A Delsarte–Yudin test of the axes through a cyclic code of length 63 and dimension 8 over GF(2) as a ground state of 1/r⁴ on ℝP⁶²

N = 256 undirected axes in ℝ⁶³ act as classical particles. Two at an angle θ have the distance r = sin θ. The energy E sums 1/r⁴ over all 32640 pairs, and E₀ is its minimum. The candidate is the axes through the sequences of length 63 over GF(2) that obey the linear recurrence with characteristic polynomial z⁸ + z⁷ + 1, with each symbol replaced by ±1 and the whole vector normalized.

Bounds are rounded outwards (lower ones down, upper ones up). Unlike other decimals, differences from a bound (also as percentages) use its printed value.

Words that differ in w places have the inner product 1 − (2/63)w. The code is linear, and listing it gives each word's partners as 63 at w = 26, 63 at w = 32, 126 at w = 34, 3 at w = 42. For axes these inner products are squared.

With t = cos²θ, a pair has f(t) = 1/(1 − t)². The zonal polynomials of ℝP⁶² are P₁ = (63t − 1)/62, P₂ = (4355t² − 390t + 3)/3968, P₃ = (109411t³ − 23115t² + 1005t − 5)/87296, … Decimals are calculated from unrounded values, and then rounded.
t | partners n | f | P₁ | P₂ | P₃
1/3969 | 63 | 1.000504 | −1/63 | 0.00073135 | −5.4393×10⁻⁵
25/3969 | 126 | 1.012718 | −19/1953 | 5687/31505922 | 5.0468×10⁻⁶
121/3969 | 63 | 1.063879 | 29/1953 | −0.0012203 | 8.3113×10⁻⁵
1/9 | 3 | 81/64 | 3/31 | 17/5022 | −163/497178
So E/N = ½ Σ n f = 130.7277. The candidate's structure factors S_k = 1 + Σ n P_k are S₁ = 0, S₂ = 1.0021, S₃ = 1.0015, so it's a 1-design. Any configuration's S_k are sums of squares, and for h = Σ c_k P_k,
2E/N = 256c₀ − h(1) + Σ n (f − h) + Σ_(k≥1) c_k S_k.
A bound needs h ≤ f and c₁, c₂, … ≥ 0.

Interpolating f at its own 1/3969, 1/3969, 25/3969, 25/3969, 121/3969, 121/3969, 1/9, 1/9 gives Newton coefficients 1.000504, 2.001512, 3.027428, 4.066269, 5.272084, 6.549712, 8.732708, 11.35912, and h = 1.034195 + 2.27873 P₁ + 3.747006 P₂ + 5.442454 P₃ + 7.256002 P₄ + 8.499761 P₅ + 7.420089 P₆ + 3.326219 P₇. It proves E₀/N ≥ 112.87, and misses the candidate by (c₂S₂ + c₃S₃ + c₄S₄ + c₅S₅ + c₆S₆ + c₇S₇)/2 ≈ 17.9.

With S₁ = 0 the 255 partners have the mean t = 193/16065, so Jensen's inequality suggests a tangent nearby. At t = 1/83, f = 6889/6724 and f′ = 571787/275684, so the tangent is h = 1.032472 + 2.041145 P₁. The slack f − h = (6889/275684)(t − 1/83)²(124 − 83t)/(1 − t)² is nonnegative on [0, 1). Hence E₀/N ≥ (256c₀ − h(1))/2 ≈ (256 × 1.032472 − 20667/6724)/2, and
130.619 ≤ E₀/N ≤ 130.728.

These bounds differ by 0.109, which is 9.6% of the 1.13 saved over random positions. Of the slack, 12.6% comes from t = 1/3969, 6.0% from t = 25/3969, 32.0% from t = 121/3969 and 49.4% from t = 1/9.